Exactly solvable pieces for the SU(3) Heisenberg model on the breathing kagome lattice, J = (2/3, 1)

SU(3) spins, each with three colours, sit on the infinite breathing kagome lattice. Its 2D cell has three sites (A1 to A3), and A2(1,−1) is A2 shifted by (1,−1) cells. Each cell's six bonds form two symmetry classes:
class 1, J₁ = 2/3: A1–A2, A1–A3, A2–A3 (making triangles)
class 2, J₂ = 1: A1–A2(1,−1), A1–A3(0,−1), A2–A3(−1,0) (making triangles)
H = Σ J Pᵢⱼ counts each bond once, and Pᵢⱼ swaps two sites' colours. Bound the ground-state energy per site, e.

Decimal bounds are rounded outwards (lower ones down, upper ones up). Gaps and percentages come from the printed numbers.

Let pₖ be the mean of ⟨P⟩ over class k. The classes have 1 and 1 bonds per site, so e = (2/3)p₁ + p₂. An operator inequality on a small piece, averaged over its symmetry copies, constrains p₁ and p₂ in any state. Minimizing e under such constraints gives a lower bound. A piece's sites are numbered as listed. The sum C of all swaps within a set equals Σ (column − row) over the boxes of its Young diagram, which has at most three rows, and subsets' diagrams combine by the Littlewood–Richardson rule. Diagrams are given by row lengths, in the order of the C terms.

Single bonds allow −1 ≤ p₁, p₂ ≤ 1, so e ≥ −5/3, with the optimum p = (−1, −1).

Stars.
(a) On the three-arm star {A1, A2, A3(0,−1), A2(1,−1)}, P₁₂+P₁₃+P₁₄ = C(1…4) − C(2…4) has minimum −2, at [2,1,1] [2,1] (C = −2, 0), and next −1, at [3,1] [3] (C = 2, 3). Its bonds 1–2 (class 1) and 1–3, 1–4 (class 2) give p₁ + 2p₂ ≥ −2, which the last optimum's −3 violates.
(b) On the four-arm star {A1, A2, A3, A3(0,−1), A2(1,−1)}, P₁₂+P₁₃+P₁₄+P₁₅ = C(1…5) − C(2…5) has minimum −2, at [2,2,1] [2,2] (C = −2, 0) and [3,1,1] [3,1] (C = 0, 2), and next −1, at [4,1] [4] (C = 5, 6). Its bonds 1–2, 1–3 (class 1) and 1–4, 1–5 (class 2) give 2p₁ + 2p₂ ≥ −2, which the last optimum's −4 violates.
By (a) and (b), e = (1/3)(p₁ + 2p₂) + (1/6)(2p₁ + 2p₂) ≥ −2/3 − 1/3 = −1, now at p = (0, −1).

Simplices gain nothing, as p = (0, −1) still satisfies both inequalities kept for these pieces: 3p₂ ≥ −3, from equal weights on the triangle {A1, A3(0,−1), A2(1,−1)}; and 3p₁ ≥ −3, from equal weights on the triangle {A1, A2, A3}.

Pieces with weighted inner bonds gain nothing, as p = (0, −1) still satisfies all 9 inequalities kept for these pieces, which aren't listed here.

Trial states give upper bounds.
A group of n sites, antisymmetrized in n colours, has P = −1 inside. Between groups of n and m sites with s colours in common, ⟨P⟩ = s/(nm).
Colour {A1, A3(0,−1)} with 1,2 and {A2} with 3, and repeat in every cell. Then p₁ = (2 × 0 + 1/2)/3 = 1/6 and p₂ = (−1 + 2 × 0)/3 = −1/3, so e ≤ −2/9 < −0.2222.
Colour {A1, A3(0,−1), A2(1,−1)} with 1,2,3, and repeat in every cell. Then p₁ = 1/3 and p₂ = −1, so e ≤ −7/9 < −0.7777.
Random colours have e = 5/9, and the second state gains 4/3 on that.

Each row keeps the pieces above it, except in the last column. Gaps run from the exact fractions above to the −7/9 of the second state, relative to that gain.
pieces added | inequalities kept for these pieces (the strongest for each left side) | e ≥ | gap | e ≥ from these and single bonds
single bonds | 4 | −1.6667 | 67% | −1.6667
stars | 5 | −1.0000 | 17% | −1.0000
simplices | 2 | −1.0000 | 17% | −1.6667
pieces with weighted inner bonds | 9 | −1.0000 | 17% | −1.6667
Of the inequalities kept in all rows together, twelve aren't printed above, as no bound in the table needs them.

So −1.0000 ≤ e ≤ −0.7777. The second state leaves slack 1/3 in (a) and 2/3 in (b). Multiplied by 1/3 and 1/6, that is 50% and 50% of the gap of 2/9. With e ≤ −7/9, single bonds and the lettered inequalities force −0.667 ≤ p₁ ≤ 0.334; p₂ ≤ −0.333. Separable pairs have p₂ ≥ 0, so there are entangled bonds in class 2.

With unweighted pieces alone, the bound depends on the number of colours as follows:
colours | inequalities that decide | e ≥
2 | 3p₂ ≥ 0 (triangle); 3p₁ ≥ 0 (triangle) | 0
3 | p₁ + 2p₂ ≥ −2 (three-arm star); 2p₁ + 2p₂ ≥ −2 (four-arm star) | −1
4 | p₂ ≥ −1 (bond); 2p₁ + 2p₂ ≥ −3 (four-arm star) | −4/3
5, 6 or 8 | p₁ ≥ −1 (bond); p₂ ≥ −1 (bond) | −5/3